XY chain of four spins with a mode that stretches one bond and shortens another

With Pauli matrices X, Y, Z, and no cut-off on the quanta, whose energy is the unit,
H = h + a†a + gV(a + a†), g = 0.5,
h = 0.5(X₁X₂ + Y₁Y₂ + X₂X₃ + Y₂Y₃ + X₃X₄ + Y₃Y₄),
V = −X₁X₂ − Y₁Y₂ + X₃X₄ + Y₃Y₄.
Enclose the lowest energy E.

Bounds, which may include a small safety margin, are rounded outwards (lower ones down, upper ones up). Gaps come from the printed numbers.

h has the lowest level −2.236. With |A|² = A†A, dropping |a + gV|² leaves h − 0.25V² ≥ −4.237, where
V² = 4 − 2(Z₁Z₂ + Z₃Z₄) − 2(X₁X₂X₃X₄ + X₁X₂Y₃Y₄ + Y₁Y₂X₃X₄ + Y₁Y₂Y₃Y₄).
The bound ignores the commutators
C = [h, V] = i(X₁Z₂Y₃ − Y₁Z₂X₃ + X₂Z₃Y₄ − Y₂Z₃X₄),
D = [V, C] = −4(X₂X₃ + Y₂Y₃) − 4(X₁Z₂Z₃X₄ + Y₁Z₂Z₃Y₄),
C†C = 4 − 2(Z₁Z₃ + Z₂Z₄) − 2(X₁X₂X₃X₄ + X₁Y₂X₃Y₄ + Y₁X₂Y₃X₄ + Y₁Y₂Y₃Y₄).

Eigenstates have ⟨[H, Va]⟩ = ⟨(C − V)a − gV²⟩ = 0. Adding cg times this and its adjoint turns the square into |a + g(1 − c)V − gcC|², and leaves h − g²[(1 + c²)V² − c(1 − c)D + c²C†C]. Its lowest level, a lower bound on E for any c, is at least −4.191 at c = 0.03, −4.168 at 0.05, −4.140 at 0.1, −4.181 at 0.15 and −4.321 at 0.2 (near the best of eleven values tried, 10 ms in all). For c = 0.1 the operator is
h − 0.2525V² + 0.0225D − 0.0025C†C = −1.02 + 0.5(X₁X₂ + Y₁Y₂ + X₃X₄ + Y₃Y₄) + 0.505(Z₁Z₂ + Z₃Z₄) + 0.005(Z₁Z₃ + Z₂Z₄) + 0.41(X₂X₃ + Y₂Y₃) + 0.51(X₁X₂X₃X₄ + Y₁Y₂Y₃Y₄) + 0.505(X₁X₂Y₃Y₄ + Y₁Y₂X₃X₄) + 0.005(X₁Y₂X₃Y₄ + Y₁X₂Y₃X₄) − 0.09(X₁Z₂Z₃X₄ + Y₁Z₂Z₃Y₄).

The adiabatic bound works with the coordinate q = (a + a†)/2 instead. The zero-point energy of an oscillator of frequency κ gives a†a ≥ (1 − κ²)q² − (1 − κ)/2, and what is left can be minimized at each q. The lowest level of h + qV is concave in q, so it lies above its chords, and its slope is at most 4 in size. At q = 0, ±0.4, …, ±2.4 it is at least −2.237, −2.237, −3.353, −4.904, −6.478, −8.063, −9.652. With κ = 0.05 the worst piece is −0.138 − 3.9625q + 0.9975q² − 0.475, at q ≈ 1.986, so E ≥ −4.549. A finer and wider grid gives −4.548 at κ = 0.05, and a coherent state at q = 2 gives E ≤ −4.062.

Ritz gives −2.236 with 1 quantum, −2.613 with 2, −3.470 with 4, −4.009 with 8 and −4.0667808 with 16. From below, E ≥ x if every 16×16 pivot Fₙ = h + n − x − (n + 1)g²VFₙ₊₁⁻¹V is positive, where a completed square shows Fₙ ≥ n/2 for large n. With that and Ritz at 31 quanta, E is in [−4.0667907, −4.0667906] (60 ms). Relative to the shift from h's level (≈ 1.83) the gaps are 9.3% (square), 4.0% (commutator) and 26% (adiabatic).

uncertified means | h | V² | D | C†C
lowest level at c = 0 | −0.45 | 15.16 | 7.16 | 0.84
at c = 0.1 | −0.30 | 15.62 | 4.88 | 0.38
Ritz state, with ⟨a†a⟩ ≈ 3.9 | −0.13 | 15.85 | 2.14 | 8.00

As g varies, with the lower bounds on the left:
g | square | commutator (c) | adiabatic (κ) | E | coherent state
0.125 | −2.237 | −2.237 (0.03) | −2.272 (0.93) | [−2.237, −2.236] | −2.236
0.25 | −2.237 | −2.237 (0) | −2.387 (0.7) | [−2.237, −2.236] | −2.236
0.375 | −2.631 | −2.508 (0.15) | −2.833 (0.1) | [−2.382, −2.381] | −2.360
0.5 | −4.237 | −4.140 (0.1) | −4.548 (0.05) | [−4.067, −4.066] | −4.062
0.75 | −9.110 | −9.059 (0.05) | −9.526 (0.05) | [−9.029, −9.028] | −9.027
1 | −16.063 | −16.033 (0.03) | −16.516 (0) | [−16.016, −16.015] | −16.015